Density-matrix bounds for HSCHO as the C–S bond stretches, (6e, 6o)

The model geometry is planar Cs, with these bond lengths in Å: C–O 1.20; C–S 1.78; C–H1 1.11; S–H2 1.35. Angles: O–C–S 126°, H1–C–S 110°, H2–S–C 94°. Dihedral: O–C–S–H2 0°. From there C–S is set to r = 1.5, 1.78, 2.1, 2.6, 3, 3.6 and 4.4 Å, the pieces moving rigidly. At each point H is the Coulomb Hamiltonian of 6 electrons in the 6 natural orbitals of a ¹A′ CASSCF/def2-SVP solution, with 13 inner orbitals (11 a′, 2 a″) kept full. This finite model is defined by its integrals in double precision, and its lower bounds say nothing about the continuum.

Orbitals at 1.78 Å (Cs labels; main atomic weights):
1 (a′): σ(C–S, S–H2); S 3p 58%, H2 1s 17%
2 (a′): σ(C–S, S–H2); S 3p 48%, H2 1s 25%
3 (a″): π(C–O); O 2p 65%, C 2p 34%
4 (a″): π*(C–O); C 2p 59%, O 2p 34%
5 (a′): σ*(C–S, S–H2); S 3p 47%, H2 1s 32%
6 (a′): σ*(C–S, S–H2); S 3p 29%, H2 1s 20%, C 2p 18%

E(r) is H's lowest singlet eigenvalue, in millihartree (mEh) from −511.194 hartree. The correlation energy will mean its depth below the restricted Hartree–Fock solution of H that is reached from Φ, the closed-shell determinant of these orbitals with most weight in that state. How do the lower bounds hold up along this path, and do MP2 or coupled cluster fall below them?

Energy bounds are rounded outwards (lower ones down, upper ones up), and MP2, CCSD and CCSD(T) energies towards E. The bounds' gaps, and the percentages that follow, come from the printed numbers, and are rounded up where marked ≤.

⟨H⟩ is linear in the one- and two-electron density matrices (the moments), so its minimum under conditions that every state obeys is a lower bound, here certified in interval arithmetic. The minimizing moments are called the optimum. With annihilators a, occupations n = a†a and their total N, ⟨B†B⟩ ≥ 0 for any linear combination B of monomials aa (D), a†a† (Q) or a†a (G). For aaa (T1) or a†aa (T2), the three-electron terms cancel in ⟨B†B + BB†⟩ ≥ 0. The moments are spin-invariant, and obey the sum rules ⟨X(N − 6)⟩ = ⟨XS_z⟩ = 0 for X = 1 or a†a.

Full CI gives the trial state Ψ (¹A′), which is numerically exact, so the gaps below are the lower bounds' own slack.
r | natural occupations | weight of Φ | correlation energy | E ≤
1.5 Å | 1.99 1.98 1.94 0.06 0.02 0.01 | 0.95 | 57.0 | −9.218
1.78 Å | 1.98 1.97 1.93 0.07 0.02 0.02 | 0.94 | 67.4 | −68.171
2.1 Å | 1.98 1.94 1.92 0.08 0.06 0.02 | 0.92 | 78.9 | −50.406
2.6 Å | 1.98 1.92 1.80 0.20 0.08 0.02 | 0.85 | 102 | −3.652
3 Å | 1.98 1.92 1.59 0.41 0.08 0.02 | 0.76 | 129 | 19.837
3.6 Å | 1.98 1.92 1.29 0.71 0.08 0.02 | 0.61 | 175 | 33.759
4.4 Å | 1.98 1.92 1.08 0.92 0.08 0.02 | 0.51 | 220 | 37.388

Lower bounds, with each gap as a share of the correlation energy:
r | DQ | DQG | DQG+T1 | DQG+T1+T2
1.5 Å | −61.7 (92%) | −11.212 (3.5%) | −9.391 (0.30%) | −9.227 (0.016%)
1.78 Å | −150.2 (122%) | −70.93 (4.1%) | −68.442 (0.40%) | −68.197 (0.039%)
2.1 Å | −268 (276%) | −53.79 (4.3%) | −50.812 (0.51%) | −50.459 (0.067%)
2.6 Å | −553 (539%) | −7.06 (3.3%) | −4.085 (0.42%) | −3.698 (0.045%)
3 Å | −675 (539%) | 16.98 (2.2%) | 19.490 (0.27%) | 19.814 (0.018%)
3.6 Å | −802 (478%) | 31.69 (1.2%) | 33.580 (0.10%) | 33.751 (0.0046%)
4.4 Å | −928 (439%) | 35.757 (0.74%) | 37.327 (0.028%) | 37.386 (≤ 0.00091%)
mean seconds | 0.05 | 0.1 | 0.2 | 0.8

Next is the DQG optimum, uncertified. An eigenvalue is the least value of a condition's mean square over B with coefficients of norm 1 (– if above −10⁻⁵).
r | DQG gap | largest difference from Ψ's occupations | T1 eigenvalue | T2 eigenvalue | gap closed by T1
1.5 Å | 1.994 | 0.0012 | −0.0017 | −0.0028 | 91%
1.78 Å | 2.759 | 0.0025 | −0.0034 | −0.0059 | 90%
2.1 Å | 3.384 | 0.0041 | −0.0068 | −0.011 | 88%
2.6 Å | 3.408 | 0.0031 | −0.011 | −0.016 | 87%
3 Å | 2.857 | 0.0063 | −0.013 | −0.019 | 88%
3.6 Å | 2.069 | 0.011 | −0.014 | −0.020 | 91%
4.4 Å | 1.631 | 0.011 | −0.016 | −0.024 | 96%

At 1.78 Å, Ψ has the leading weights |222000⟩ 0.943, |220200⟩ 0.034, |112011⟩ 0.0085 (digits are occupations of that point's natural orbitals, in order). The DQG optimum violates T1, for example on orbitals 1, 2 [σ(C–S, S–H2)] and 6 [σ*(C–S, S–H2)]. Take B₁ = a₆↑a₂↓a₂↑ and B₂ = a₆↑a₁↓a₁↑ (braces are anticommutators).
rounded mean of | Ψ | DQG
{B₁†, B₁} = n₂↑n₂↓n₆↑ + (1−n₂↑)(1−n₂↓)(1−n₆↑) = 1 − n₂↑ − n₂↓ − n₆↑ + n₂↑n₂↓ + n₂↑n₆↑ + n₂↓n₆↑ | 0.0087 | 0.0105
{B₂†, B₂} = n₁↑n₁↓n₆↑ + (1−n₁↑)(1−n₁↓)(1−n₆↑) | 0.0041 | 0.0029
{B₁†, B₂} = [n₆↑ + (1−n₆↑)]a†₂↑a†₂↓a₁↓a₁↑ = a†₂↑a†₂↓a₁↓a₁↑ | 0.0055 | 0.0071
In the last column the cross term's size exceeds the Cauchy–Schwarz limit √(0.0105×0.0029) = 0.0055. For B = B₁ − 2B₂, ⟨B†B + BB†⟩ = 0.0105 + 4×0.0029 − 4×0.0071 = −0.0063, against 0.0031 in Ψ. Alone, this 2×2 block gives E ≥ −70.80, closing 4.7% of the gap.

That optimum also violates T2, for example on orbitals 1, 2 [σ(C–S, S–H2)] and 5, 6 [σ*(C–S, S–H2)]. Take B₁ = a†₅↓a₆↑a₂↓ and B₂ = a†₆↓a₆↑a₁↓.
rounded mean of | Ψ | DQG
{B₁†, B₁} = n₂↓(1−n₅↓)n₆↑ + (1−n₂↓)n₅↓(1−n₆↑) = n₅↓ − n₂↓n₅↓ + n₂↓n₆↑ − n₅↓n₆↑ | 0.0093 | 0.0107
{B₂†, B₂} = n₁↓n₆↑(1−n₆↓) + (1−n₁↓)(1−n₆↑)n₆↓ | 0.0053 | 0.0024
{B₁†, B₂} = −[n₆↑ + (1−n₆↑)]a†₂↓a†₆↓a₅↓a₁↓ = −a†₂↓a†₆↓a₅↓a₁↓ | −0.0063 | −0.0067
In the last column the cross term's size exceeds the Cauchy–Schwarz limit √(0.0107×0.0024) = 0.0051. For B = B₁ + 2B₂, ⟨B†B + BB†⟩ = 0.0107 + 4×0.0024 − 4×0.0067 = −0.0065, against 0.0053 in Ψ. Alone, this 2×2 block gives E ≥ −70.80, closing 4.7% of the gap.

At 2.6 Å, where the DQG gap is largest in mEh, Ψ has the leading weights |222000⟩ 0.854, |220200⟩ 0.093, |202020⟩ 0.034. The DQG optimum violates T2, for example on orbitals 2 [π(C–O)], 3 [σ(C–S)] and 5 [π*(C–O)]. For B = a†₃↓a₅↓a₂↑, {B†, B} = n₂↑(1−n₃↓)n₅↓ + (1−n₂↑)n₃↓(1−n₅↓) = n₃↓ − n₂↑n₃↓ + n₂↑n₅↓ − n₃↓n₅↓ has the rounded mean 0.000 in Ψ, but −0.004 in that optimum. Alone, this inequality gives E ≥ −6.73, closing 9.7% of the gap.

That optimum also violates T1, for example on orbitals 1 [σ(S–H2)], 3 [σ(C–S)] and 6 [σ*(S–H2)]. For B = a₆↓a₃↑a₁↑, {B†, B} = n₁↑n₃↑n₆↓ + (1−n₁↑)(1−n₃↑)(1−n₆↓) = 1 − n₁↑ − n₃↑ − n₆↓ + n₁↑n₃↑ + n₁↑n₆↓ + n₃↑n₆↓ has the rounded mean 0.000 in Ψ, but −0.004 in that optimum. Alone, this inequality gives E ≥ −6.74, closing 9.4% of the gap.

At 4.4 Å, Ψ has the leading weights |222000⟩ 0.514, |220200⟩ 0.434, |202020⟩ 0.020. The DQG optimum violates T2, for example on orbitals 2 [π(C–O)], 3 [σ(C–S)], 4 [σ*(C–S)] and 5 [π*(C–O)]. Take B₁ = a†₄↑a₅↑a₂↑ and B₂ = a†₃↓a₅↓a₂↑.
rounded mean of | Ψ | DQG
{B₁†, B₁} = n₂↑(1−n₄↑)n₅↑ + (1−n₂↑)n₄↑(1−n₅↑) = n₄↑ − n₂↑n₄↑ + n₂↑n₅↑ − n₄↑n₅↑ | 0.002 | 0.003
{B₂†, B₂} = n₂↑(1−n₃↓)n₅↓ + (1−n₂↑)n₃↓(1−n₅↓) | 0.000 | −0.002
{B₁†, B₂} = −[n₂↑ + (1−n₂↑)]a†₃↓a†₅↑a₅↓a₄↑ = −a†₃↓a†₅↑a₅↓a₄↑ | 0.000 | 0.009
The last column's −0.002 for B₂ is already impossible, and the cross term makes it worse. For B = B₁ − B₂, ⟨B†B + BB†⟩ = 0.003 − 0.002 − 2×0.009 = −0.017, against 0.002 in Ψ. Alone, this 2×2 block, the better of two tried, gives E ≥ 35.962, closing 13% of the gap.

MP2, CCSD (iterated from the CISD amplitudes) and CCSD(T) are floating-point values for the same H, on the restricted Hartree–Fock solution that Φ relaxes to. A value below a lower bound is marked with the first rung that shows it. Unmarked values lie above E.
r | HOMO–LUMO gap (hartree) | MP2 | CCSD | CCSD(T)
1.5 Å | 0.80 | 11.5 | −9.140 | −9.197
1.78 Å | 0.80 | −43.0 | −68.068 | −68.146
2.1 Å | 0.74 | −19.6 | −50.318 | −50.399
2.6 Å | 0.43 | 40.8 | −3.742 < DQG+T1+T2 | −3.758 < DQG+T1+T2
3 Å | 0.31 | 79.5 | 19.60 < DQG+T1+T2 | 19.63 < DQG+T1+T2
3.6 Å | 0.21 | 111.7 | 33.37 < DQG+T1 | 33.40 < DQG+T1
4.4 Å | 0.15 | 109.8 | 36.92 < DQG+T1 | 36.84 < DQG+T1
CCSD is below this H's exact energy at 2.6 Å, 3 Å, 3.6 Å and 4.4 Å, at 4.4 Å by at least 37.386 − 36.92 = 0.466 mEh (0.21% of the correlation energy). CCSD(T) is below this H's exact energy at 2.6 Å, 3 Å, 3.6 Å and 4.4 Å, at 4.4 Å by at least 37.386 − 36.84 = 0.546 mEh (0.25% of the correlation energy).

One point's lower bound and another's upper bound enclose E(4.4 Å) − E(1.78 Å), which the trial energies put at 105.559.
conditions | at least | at most | width over that
DQG | 35.757 − (−68.171) = 103.928 | 37.388 − (−70.93) = 108.318 | 4.2%
DQG+T1 | 37.327 − (−68.171) = 105.498 | 37.388 − (−68.442) = 105.83 | 0.31%
DQG+T1+T2 | 37.386 − (−68.171) = 105.557 | 37.388 − (−68.197) = 105.585 | 0.027%
DQG proves that 1.78 Å is the lowest of these points in this orbital space, whereas DQ cannot rule out 2.1 Å, 2.6 Å, 3 Å, 3.6 Å or 4.4 Å.